Frustration among twelve commuting Pauli strings on six qubits

Each site has a spin ½ with Pauli matrices X, Y, Z, and a string is a product of these. Using the relations among its commuting terms, find the lowest eigenvalue E₀ of
  (a) H = −2X₁Z₂ − Z₄Z₅ + 2Z₄Z₆ − Z₅Z₆ − 3X₁X₃Z₄ + X₁X₃Z₅ − X₁X₃Z₆ + 3Z₂X₃Z₄ − 2Z₂X₃Z₆ − 3Z₁Y₂Y₃Z₄ + Z₁Y₂Y₃Z₆ − 2Z₃X₄Y₅X₆
  (b) H = −X₁Z₂ + Z₄Z₅ − 3Z₄Z₆ − Z₅Z₆ − Z₁X₂Z₃ − Y₁Y₂Z₃ − 2X₁Y₃Z₄ + 2Z₂Y₃Z₄ − Z₂Y₃Z₅ + Z₁Y₂X₃Z₄ + Y₁X₂X₃Z₅ + 3Y₁X₂X₃Z₆
  (c) H = −Z₁X₂ + X₄Y₅ + X₄Z₆ − Y₅Z₆ − Y₁Y₂X₃ − X₁Z₂X₃ − Z₁Z₃Z₆ + X₂Z₃Y₅ − Y₁Z₂Y₃Y₅ − Y₁Z₂Y₃Z₆ − X₁Y₂Y₃Z₆ − X₃Y₄Z₅Y₆
  (d) H = 5Z₁X₂ − 4X₄Z₅ + 2X₄Y₆ − 5Z₅Y₆ + 2X₁Z₂X₃ − 4Z₁Z₃X₄ − 3X₂Z₃Z₅ + 5Y₁Z₂Y₃Z₅ − 3X₁Y₂Y₃Z₅ − 3X₁Y₂Y₃Y₆ − 5X₃Z₄Y₅X₆ + 2X₃Z₄X₅Z₆

(a) Give each string the sign that H favours: g₁ = X₁Z₂, g₂ = Z₄Z₅, g₃ = −Z₄Z₆, g₄ = Z₅Z₆, g₅ = X₁X₃Z₄, g₆ = −X₁X₃Z₅, g₇ = X₁X₃Z₆, g₈ = −Z₂X₃Z₄, g₉ = Z₂X₃Z₆, g₁₀ = Z₁Y₂Y₃Z₄, g₁₁ = −Z₁Y₂Y₃Z₆, g₁₂ = Z₃X₄Y₅X₆. With the projectors uₖ = (1 − gₖ)/2,
  H = −22 + 4u₁ + 2u₂ + 4u₃ + 2u₄ + 6u₅ + 2u₆ + 2u₇ + 6u₈ + 4u₉ + 6u₁₀ + 2u₁₁ + 4u₁₂.

Where a product is −1, at least one factor is −1. Among the frustrated products are
  g₁g₅g₈ = (Z₂X₃Z₄)(−Z₂X₃Z₄) = −1, so u₁ + u₅ + u₈ ≥ 1
  g₂g₃g₄ = (−Z₅Z₆)(Z₅Z₆) = −1, so u₂ + u₃ + u₄ ≥ 1
  g₃g₅g₇ = (−X₁X₃Z₆)(X₁X₃Z₆) = −1, so u₃ + u₅ + u₇ ≥ 1
With weights 4, 2 and 2 they add up to 4u₁ + 2u₂ + 4u₃ + 2u₄ + 6u₅ + 2u₇ + 4u₈ ≥ 8. No coefficient exceeds H's, so E₀ ≥ −22 + 8 = −14.

The strings g₁, g₂, g₃, g₅, g₁₀ and g₁₂ are independent, so some state has g₁ = g₂ = g₃ = g₁₀ = g₁₂ = 1, g₅ = −1. In it
  g₄ = −g₂g₃ = −1
  g₆ = −g₂g₅ = 1
  g₇ = −g₃g₅ = 1
  g₈ = −g₁g₅ = 1
  g₉ = −g₁g₃g₅ = 1
  g₁₁ = g₃g₁₀ = 1
It pays for g₄ and g₅, and has energy −22 + 2 + 6 = −14. The bounds meet, so E₀ = −14.

(b) Let g₁ = X₁Z₂, g₂ = −Z₄Z₅, g₃ = Z₄Z₆, g₄ = Z₅Z₆, g₅ = Z₁X₂Z₃, g₆ = Y₁Y₂Z₃, g₇ = X₁Y₃Z₄, g₈ = −Z₂Y₃Z₄, g₉ = Z₂Y₃Z₅, g₁₀ = −Z₁Y₂X₃Z₄, g₁₁ = −Y₁X₂X₃Z₅, g₁₂ = −Y₁X₂X₃Z₆. Then
  H = −18 + 2u₁ + 2u₂ + 6u₃ + 2u₄ + 2u₅ + 2u₆ + 4u₇ + 4u₈ + 2u₉ + 2u₁₀ + 2u₁₁ + 6u₁₂.

Among the frustrated products are
  g₁g₇g₈ = (Z₂Y₃Z₄)(−Z₂Y₃Z₄) = −1, so u₁ + u₇ + u₈ ≥ 1
  g₂g₃g₄ = (−Z₅Z₆)(Z₅Z₆) = −1, so u₂ + u₃ + u₄ ≥ 1
  g₅g₈g₁₀ = (Z₁Y₂X₃Z₄)(−Z₁Y₂X₃Z₄) = −1, so u₅ + u₈ + u₁₀ ≥ 1
  g₆g₉g₁₁ = (Y₁X₂X₃Z₅)(−Y₁X₂X₃Z₅) = −1, so u₆ + u₉ + u₁₁ ≥ 1
With weights 2, 2, 2 and 2 they add up to 2u₁ + 2u₂ + 2u₃ + 2u₄ + 2u₅ + 2u₆ + 2u₇ + 4u₈ + 2u₉ + 2u₁₀ + 2u₁₁ ≥ 8, so E₀ ≥ −18 + 8 = −10.

The strings g₁, g₂, g₃, g₅ and g₇ are independent, so some state has g₁ = g₅ = −1, g₂ = g₃ = g₇ = 1. In it
  g₄ = −g₂g₃ = −1
  g₆ = g₁g₅ = 1
  g₈ = −g₁g₇ = 1
  g₉ = −g₁g₂g₇ = 1
  g₁₀ = g₁g₅g₇ = 1
  g₁₁ = g₂g₅g₇ = −1
  g₁₂ = −g₃g₅g₇ = 1
It pays for g₁, g₄, g₅ and g₁₁, and has energy −18 + 2 + 2 + 2 + 2 = −10. The bounds meet, so E₀ = −10.

(c) Let g₁ = Z₁X₂, g₂ = −X₄Y₅, g₃ = −X₄Z₆, g₄ = Y₅Z₆, g₅ = Y₁Y₂X₃, g₆ = X₁Z₂X₃, g₇ = Z₁Z₃Z₆, g₈ = −X₂Z₃Y₅, g₉ = Y₁Z₂Y₃Y₅, g₁₀ = Y₁Z₂Y₃Z₆, g₁₁ = X₁Y₂Y₃Z₆, g₁₂ = X₃Y₄Z₅Y₆. Then
  H = −12 + 2u₁ + 2u₂ + 2u₃ + 2u₄ + 2u₅ + 2u₆ + 2u₇ + 2u₈ + 2u₉ + 2u₁₀ + 2u₁₁ + 2u₁₂.

Among the frustrated products are
  g₆g₇g₁₀ = (−Y₁Z₂Y₃Z₆)(Y₁Z₂Y₃Z₆) = −1, so u₆ + u₇ + u₁₀ ≥ 1
  g₁g₄g₉g₁₁ = (Z₁X₂Y₅Z₆)(Y₁Z₂Y₃Y₅)(X₁Y₂Y₃Z₆) = (−X₁Y₂Y₃Z₆)(X₁Y₂Y₃Z₆) = −1, so u₁ + u₄ + u₉ + u₁₁ ≥ 1
With weights 2 and 2 they add up to 2u₁ + 2u₄ + 2u₆ + 2u₇ + 2u₉ + 2u₁₀ + 2u₁₁ ≥ 4, so E₀ ≥ −12 + 4 = −8.

The strings g₁, g₂, g₃, g₅, g₇ and g₁₂ are independent, so some state has g₁ = g₂ = g₃ = g₅ = g₁₂ = 1, g₇ = −1. In it
  g₄ = g₂g₃ = 1
  g₆ = g₁g₅ = 1
  g₈ = −g₁g₂g₃g₇ = 1
  g₉ = −g₁g₂g₃g₅g₇ = 1
  g₁₀ = −g₁g₅g₇ = 1
  g₁₁ = g₅g₇ = −1
It pays for g₇ and g₁₁, and has energy −12 + 2 + 2 = −8. The bounds meet, so E₀ = −8.

(d) Let g₁ = −Z₁X₂, g₂ = X₄Z₅, g₃ = −X₄Y₆, g₄ = Z₅Y₆, g₅ = −X₁Z₂X₃, g₆ = Z₁Z₃X₄, g₇ = X₂Z₃Z₅, g₈ = −Y₁Z₂Y₃Z₅, g₉ = X₁Y₂Y₃Z₅, g₁₀ = X₁Y₂Y₃Y₆, g₁₁ = X₃Z₄Y₅X₆, g₁₂ = −X₃Z₄X₅Z₆. Then
  H = −43 + 10u₁ + 8u₂ + 4u₃ + 10u₄ + 4u₅ + 8u₆ + 6u₇ + 10u₈ + 6u₉ + 6u₁₀ + 10u₁₁ + 4u₁₂.

Among the frustrated products are
  g₁g₈g₉ = (−X₁Y₂Y₃Z₅)(X₁Y₂Y₃Z₅) = −1, so u₁ + u₈ + u₉ ≥ 1
  g₂g₃g₄ = (−Z₅Y₆)(Z₅Y₆) = −1, so u₂ + u₃ + u₄ ≥ 1
  g₁g₂g₆g₇ = (−Z₁X₂X₄Z₅)(Z₁Z₃X₄)(X₂Z₃Z₅) = (−X₂Z₃Z₅)(X₂Z₃Z₅) = −1, so u₁ + u₂ + u₆ + u₇ ≥ 1
  g₁g₄g₈g₁₀ = (−Z₁X₂Z₅Y₆)(−Y₁Z₂Y₃Z₅)(X₁Y₂Y₃Y₆) = (−X₁Y₂Y₃Y₆)(X₁Y₂Y₃Y₆) = −1, so u₁ + u₄ + u₈ + u₁₀ ≥ 1
  g₂g₅g₆g₈ = (−X₁Z₂X₃X₄Z₅)(Z₁Z₃X₄)(−Y₁Z₂Y₃Z₅) = (Y₁Z₂Y₃Z₅)(−Y₁Z₂Y₃Z₅) = −1, so u₂ + u₅ + u₆ + u₈ ≥ 1
  g₄g₅g₇g₁₀ = (−X₁Z₂X₃Z₅Y₆)(X₂Z₃Z₅)(X₁Y₂Y₃Y₆) = (−X₁Y₂Y₃Y₆)(X₁Y₂Y₃Y₆) = −1, so u₄ + u₅ + u₇ + u₁₀ ≥ 1
With weights 6, 4, 2, 2, 2 and 2 they add up to 10u₁ + 8u₂ + 4u₃ + 8u₄ + 4u₅ + 4u₆ + 4u₇ + 10u₈ + 6u₉ + 4u₁₀ ≥ 18, so E₀ ≥ −43 + 18 = −25.

The strings g₁, g₂, g₃, g₅, g₆ and g₁₁ are independent, so some state has g₁ = g₃ = g₅ = −1, g₂ = g₆ = g₁₁ = 1. In it
  g₄ = −g₂g₃ = 1
  g₇ = −g₁g₂g₆ = 1
  g₈ = −g₂g₅g₆ = 1
  g₉ = g₁g₂g₅g₆ = 1
  g₁₀ = −g₁g₃g₅g₆ = 1
  g₁₂ = −g₂g₃g₁₁ = 1
It pays for g₁, g₃ and g₅, and has energy −43 + 10 + 4 + 4 = −25. The bounds meet, so E₀ = −25.